Two electrons on a sphere, between two solvable couplings

Two electrons on the surface of a sphere in ℝ³ have H = −½(∇₁² + ∇₂²) + V, with V = 6/r along the chord r, for unit radius. For a radius of 6 bohr the energy is E/36 hartree. E is the lowest level of symmetry ³Pᵉ, whose states are functions of r times x₁y₂ − x₂y₁.

Bounds are rounded outwards (lower ones down, upper ones up), and λ's fraction of the way between the solvable couplings is rounded down. Relative errors come from the printed numbers.

Write the state as f(r) times the free state with orbital momenta 1 and 1. On f, H = 2 + K + V, and means ⟨…⟩ have the weight r³(4 − r²) on [0, 2]. Here Krᵏ = ¼k(k + 6) rᵏ − k(k + 2) rᵏ⁻². With V = λ/r and ε = E − 2, f = Σcₖrᵏ needs k(k + 2)cₖ = λcₖ₋₁ + [¼(k − 2)(k + 4) − ε]cₖ₋₂, with c₀ = 1.

To end at degree 2 the series needs ε = 4, and then c₁ = (1/3)λ, c₂ = −1/2 + (1/24)λ² and c₃ = −(1/12)λ + (1/360)λ³. The largest zero of c₃, λ² = 30, λ ≈ 5.47723, gives the nodeless ground state f ≈ 1 + 1.826r + 0.7500r².

To end at degree 3 the series needs ε = 27/4, and then c₁ = (1/3)λ, c₂ = −27/32 + (1/24)λ², c₃ = −(241/1440)λ + (1/360)λ³ and c₄ = 99/1024 − (203/17280)λ² + (1/8640)λ⁴. The largest zero of c₄, λ² = 203/4 + √(6961/4), λ ≈ 9.61594, gives likewise f ≈ 1 + 3.205r + 3.009r² + 0.8605r³.

ε(λ) is concave, being a minimum of linear functions, and λ = 6 lies at least 0.12631 of the way from 5.47723 to 9.61594, so ε ≥ 4 + 0.12631 × 11/4 ≥ 4.3473. The two exact states, used as trial states, give the tangents 4 + 0.52277 × 0.68380 ≤ 4.3575 and 27/4 − 3.61594 × 0.64860 ≤ 4.4048, whose slopes are their means of 1/r.

At λ = 6 itself, take ε = 4.29, the best from a scan, and stop at degree 3, working with exact coefficients and rounding only for display:
f ≈ 1 + 2r + 0.96375r² + 0.046833r³
(K + V − 4.29)f ≈ 0.001513r² + 0.1152r³.
Both are positive, so Barta gives ε ≥ 4.29.
With 4.55 and degree 2:
f ≈ 1 + 2r + 0.93125r²
(K + V − 4.55)f ≈ −0.01250r − 0.5122r².
Their signs differ everywhere, so the mean energy is lower and ε ≤ 4.55.

⟨Krᵏ⟩ = 0 and ⟨r⟩ = 48/35 give ⟨r²⟩ = 2, ⟨r³⟩ = 64/21, ⟨r⁴⟩ = 24/5, ⟨r⁵⟩ = 256/33 and ⟨r⁶⟩ = 64/5. So Barta's unrounded f has ⟨f²⟩ ≈ 36.461, mean 4.29 + 0.0660257 and variance 0.0003748. The series ends at degree 3 with one change of sign at λ ≈ 3.006, where the second level is therefore at least 27/4, and it rises with λ, so Temple subtracts 0.0003748/(27/4 − 4.3560257).

Against the estimate ε ≈ 4.35594997 from 14 powers:
method | ε | relative error
chord | ≥ 4.3473 | 0.20%
series of degree 3 | ≥ 4.29 | 1.5%
Temple | ≥ 4.355869 | 0.0019%
better tangent | ≤ 4.3575 | 0.036%
series of degree 2 | ≤ 4.55 | 4.5%
mean of Barta's f | ≤ 4.356026 | 0.0017%
Hence 6.355869 ≤ E ≤ 6.356026.